The best order of 9 unequal parallel dipoles in a linear harmonic trap

9 classical particles move on the x axis: 5 of kind A (moment q = 2, trap energy 0.5x²), 3 of kind B (moment q = 6, trap energy 0.5x²) and 1 of kind C (moment q = 9, trap energy 0.5x²). A pair at distance r adds qq′/r³. Find the order in the ground state, and enclose its energy E₀.

Bounds, including the cost of other orders, are rounded outwards (lower ones down, upper ones up), and the closest rival's energy down and its slack up. Percentages come from the printed bounds.

Clusters first. Write each trap energy as kx²/2. The k total 9, so Lagrange's identity bounds the trap energy below by Σ_pairs kk′r²/18, and each pair can be minimized alone.
pair | number | energy | best r | minimum
AA | 10 | (1/18)r² + 4/r³ | 2.551 | 0.6025
AB | 15 | (1/18)r² + 12/r³ | 3.178 | 0.9350
AC | 5 | (1/18)r² + 18/r³ | 3.446 | 1.0996
BB | 3 | (1/18)r² + 36/r³ | 3.959 | 1.4509
BC | 3 | (1/18)r² + 54/r³ | 4.293 | 1.7064
So E₀ ≥ 35.01. The sum of a triple's three such pair energies has the minimum (certified as below) AAA 2.387 (×10), AAB 3.075 (×30), AAC 3.413 (×10), BAB 3.872 (×15), BAC 4.267 (×15), BBB 5.747 (×1), BBC 6.281 (×3). Each pair lies in 7 triples, and dividing the total by 7 gives E₀ ≥ 42.41. The 126 clusters of 4, divided by 21, give 49.97. The 126 clusters of 5, divided by 35, give 57.61.

In a fixed order each pair energy is convex in x′ − x, so it lies above its tangent at trial positions, a constant force 3qq′/r⁴. The particles then decouple. With G the net force on one from the others, minimizing kx²/2 − Gx gives E ≥ E_trial − Σ (kx − G)²/(2k) for that whole order. Take BBAAAAABC at −5.72, −3.6, −2.13, −1.06, −0.02, 1.01, 2.08, 3.55, 5.89. For each later particle, a row gives the distance, the pair energy and the force on that particle.
B₁ | 2.12, 3.778, 5.3466 | 3.59, 0.259, 0.2167 | 4.66, 0.119, 0.0763 | 5.7, 0.065, 0.0341 | 6.73, 0.039, 0.0175 | 7.8, 0.025, 0.0097 | 9.27, 0.045, 0.0146 | 11.61, 0.035, 0.0089
B₂ | 1.47, 3.778, 7.7096 | 2.54, 0.732, 0.8649 | 3.58, 0.262, 0.2192 | 4.61, 0.122, 0.0797 | 5.68, 0.065, 0.0346 | 7.15, 0.098, 0.0413 | 9.49, 0.063, 0.02
A₃ | 1.07, 3.265, 9.1547 | 2.11, 0.426, 0.6054 | 3.14, 0.129, 0.1234 | 4.21, 0.054, 0.0382 | 5.68, 0.065, 0.0346 | 8.02, 0.035, 0.0131
A₄ | 1.04, 3.556, 10.2577 | 2.07, 0.451, 0.6536 | 3.14, 0.129, 0.1234 | 4.61, 0.122, 0.0797 | 6.95, 0.054, 0.0231
A₅ | 1.03, 3.661, 10.6618 | 2.1, 0.432, 0.617 | 3.57, 0.264, 0.2216 | 5.91, 0.087, 0.0443
A₆ | 1.07, 3.265, 9.1547 | 2.54, 0.732, 0.8649 | 4.88, 0.155, 0.0952
A₇ | 1.47, 3.778, 7.7096 | 3.81, 0.325, 0.2563
B₈ | 2.34, 4.215, 5.4032
particle | G | kx | slack
B₁ | −5.7244 | −5.72 | 9.7×10⁻⁶
B₂ | −3.6227 | −3.6 | 0.00026
A₃ | −2.0431 | −2.13 | 0.0038
A₄ | −1.0416 | −1.06 | 0.00017
A₅ | −0.4283 | −0.02 | 0.083
A₆ | 1.4212 | 1.01 | 0.085
A₇ | 2.0117 | 2.08 | 0.0023
B₈ | 3.5631 | 3.55 | 8.6×10⁻⁵
C₉ | 5.8641 | 5.89 | 0.00034
The rows' pair energies sum to 4.365 + 5.12 + 3.974 + 4.312 + 4.444 + 4.152 + 4.103 + 4.215, and the trap adds 51.990. The minimum for BBAAAAABC is therefore in [86.50, 86.68].

trial for BBAAAAABC | lower | upper | gap/E₀
equal spacing 1.5 from −6, matched to the equilibrium | −1027 | 110 | 1300%
equilibrium rounded to 0.1 | 56 | 87 | 36%
equilibrium rounded to 0.01 | 86.50 | 86.68 | 0.21%
equilibrium rounded to 0.001 | 86.6726 | 86.6752 | 0.0030%
Measured from the final upper bound, the cluster bounds leave 60%, 51%, 42% and 34%.

The closest rival, BBAAAABAC, taken at −5.77, −3.65, −2.18, −1.12, −0.08, 0.96, 2.34, 3.81, 5.7, has the unbalanced forces 0.039, −0.01, −0.249, 0.386, −0.197, −0.056, 0.102, −0.053, 0.028, so it can't go below its energy less its slack, 88.386 − 0.135 = 88.251. Certifying all 252 orders (up to reflection) at their equilibria, in interval arithmetic, took 1.2 s. The table has the lowest 14 and the highest two.
rank | order | spacings | E, at least
1 | BBAAAAABC | 2.12, 1.47, 1.07, 1.04, 1.04, 1.07, 1.47, 2.34 | 86.6751
2 | BBAAAABAC | 2.12, 1.47, 1.07, 1.04, 1.04, 1.38, 1.47, 1.89 | 88.38
3 | BABAAAABC | 1.70, 1.46, 1.38, 1.04, 1.04, 1.06, 1.47, 2.33 | 88.58
4 | BBAAAAACB | 2.12, 1.47, 1.07, 1.04, 1.04, 1.07, 1.62, 2.31 | 88.67
5 | BBBAAAAAC | 2.10, 1.86, 1.38, 1.04, 1.04, 1.06, 1.14, 1.88 | 89.29
6 | BBAAABAAC | 2.11, 1.47, 1.06, 1.04, 1.35, 1.38, 1.14, 1.87 | 89.51
7 | BAAAAABBC | 1.69, 1.13, 1.06, 1.04, 1.04, 1.37, 1.86, 2.32 | 89.78
8 | BBABAAAAC | 2.10, 1.48, 1.38, 1.34, 1.04, 1.06, 1.14, 1.87 | 89.79
9 | BAABAAABC | 1.69, 1.14, 1.38, 1.35, 1.04, 1.06, 1.46, 2.33 | 89.81
10 | BBAABAAAC | 2.11, 1.47, 1.07, 1.34, 1.34, 1.07, 1.13, 1.87 | 89.96
11 | BAAAABABC | 1.69, 1.13, 1.06, 1.04, 1.34, 1.38, 1.48, 2.32 | 90.21
12 | BAAABAABC | 1.69, 1.13, 1.07, 1.34, 1.34, 1.07, 1.46, 2.32 | 90.32
13 | BABAAABAC | 1.70, 1.46, 1.38, 1.04, 1.04, 1.38, 1.47, 1.89 | 90.33
14 | BABAAAACB | 1.70, 1.46, 1.38, 1.04, 1.03, 1.07, 1.62, 2.30 | 90.60
251 | AAABBCBAA | 1.24, 1.10, 1.33, 1.68, 1.85, 1.88, 1.40, 1.24 | 117.43
252 | AAABCBBAA | 1.24, 1.10, 1.33, 1.84, 1.85, 1.72, 1.40, 1.24 | 117.67
The first equilibrium's energy is at most 86.6752. So 86.6751 ≤ E₀ ≤ 86.6752, and the ground state is BBAAAAABC. Any inequivalent order costs at least 1.7 more, about 2.0% of E₀.